First stop band for sound in a laminate of five layers

Longitudinal waves cross an infinite laminate of period 1, obeying −(p u′)′ = λ w u with λ = (2πν)². Its layers have thicknesses d = 0.6, 0.05, 0.15, 0.1 and 0.1, moduli p = 4, 20, 50, 10 and 4, and densities w = 5, 1.5, 1, 3 and 8. Bound the frequencies ν₁ and ν₂ at the edges of the first gap.

Bounds are rounded outwards (lower ones down, upper ones up). Percentages come from the printed numbers, and those after “at least” are rounded down.

The edges are the two lowest antiperiodic eigenvalues λⱼ = 1/xⱼ, and by Hadamard's theorem the period's transfer matrix has (2 + tr T)/4 = Π(1 − λxⱼ). A layer with r = d/p, m = wd and φ² = λrm multiplies (u, pu′) by [[cos φ, r sin φ/φ], [−λm sin φ/φ, cos φ]]. The running product T is a power series with exact rational coefficients, shown here cut short and rounded:

through layer | r | m | T₁₁ | T₁₂ | T₂₁ | T₂₂
1 | 0.15 | 3 | 1 − 0.225λ + 0.0084375λ² | 0.15 − 0.01125λ | −3λ + 0.225λ² | 1 − 0.225λ + 0.0084375λ²
2 | 0.0025 | 0.075 | 1 − 0.23259λ + 0.0090213λ² | 0.1525 − 0.011827λ | −3.075λ + 0.24216λ² | 1 − 0.23634λ + 0.0093027λ²
3 | 0.003 | 0.15 | 1 − 0.24204λ + 0.0098008λ² | 0.1555 − 0.012570λ | −3.225λ + 0.27775λ² | 1 − 0.25944λ + 0.011132λ²
4 | 0.01 | 0.3 | 1 − 0.27579λ + 0.012958λ² | 0.1655 − 0.015403λ | −3.525λ + 0.35535λ² | 1 − 0.30759λ + 0.015316λ²
5 | 0.025 | 0.8 | 1 − 0.37392λ + 0.024910λ² | 0.1905 − 0.024831λ | −4.325λ + 0.61390λ² | 1 − 0.44999λ + 0.031172λ²

The full, unrounded product has
(2 + tr T)/4 ≈ 1 − 0.205978125 λ + 0.014020457 λ² − 0.00038099075 λ³ + 5.5432741×10⁻⁶ λ⁴ − 5.0171413×10⁻⁸ λ⁵ + …

The xⱼ are the Green's operator's eigenvalues, all positive, and Newton's identities give its traces sₙ = Σ xⱼⁿ:
s₁ = Σr Σm/4 = 0.1905×4.325/4 = 0.205978125
s₂ ≈ 0.205978125 s₁ − 0.014020457 × 2 ≈ 0.014386074
s₃ ≈ 0.205978125 s₂ − 0.014020457 s₁ + 0.00038099075 × 3 ≈ 0.0012182814
s₄ ≈ 0.205978125 s₃ − 0.014020457 s₂ + 0.00038099075 s₁ − 5.5432741×10⁻⁶ × 4 ≈ 0.00010554265
s₅ ≈ 0.205978125 s₄ − 0.014020457 s₃ + 0.00038099075 s₂ − 5.5432741×10⁻⁶ s₁ + 5.0171413×10⁻⁸ × 5 ≈ 9.2486402×10⁻⁶

Since x₁ ≤ s₁, ν₁ ≥ 0.350 (Lyapunov, Krein). The ratio sₙ/sₙ₋₁ bounds x₁ from below, being a weighted mean of the xⱼ. Likewise the roots of (s₃ − xs₂)(s₅ − xs₄) = (s₄ − xs₃)² are Ritz values, and bound x₁ and x₂ from below. From these s₂ to s₅, x² − 0.1309800x + 0.003755562 ≈ 0, so x₁ ≥ 0.088584 and x₂ ≥ 0.0423. Each leaves less of s₅ for the other: x₁⁵ + x₂⁵ ≤ s₅, with x₂ ≤ x₁, gives x₁ ≤ 0.098160 and x₂ ≤ 0.0824. The exact traces confirm all four. Without rounding, in terms of ν = 1/(2π√x), and ending at other traces, against a true gap of about 0.06200 (uncertified, from the roots of 2 + tr T):

last trace | ν₁ | ν₂ | share of the gap proved
1 | ≥ 0.350 | ≥ 0.495 | none
2 | [0.459, 0.603] | ≥ 0.546 | none
3 | [0.486, 0.547] | ≥ 0.546 | none
4 | [0.499, 0.541] | [0.550, 1.684] | 14.5%
5 | [0.507, 0.535] | [0.554, 0.773] | 30.6%
6 | [0.5179, 0.5260] | [0.569, 0.606] | 69.4%
7 | [0.52129, 0.52226] | [0.5810, 0.5862] | 94.7%
8 | [0.521685, 0.521783] | [0.58337, 0.58404] | 99.3%
9 | [0.5217248, 0.5217345] | [0.583687, 0.583770] | 99.9%

Nine traces take 31 ms and forbid 0.5217345 < ν < 0.583687, a band 11% as wide as its central frequency. By their upper bounds, the two edges supply at least 45% and 36% of s₁, and 66% and 33% of s₃. The travel time is Σ√(rm) ≈ 0.6708 + 0.01369 + 0.02121 + 0.05477 + 0.1414, so Bragg's condition gives ν ≈ 0.554, inside the gap.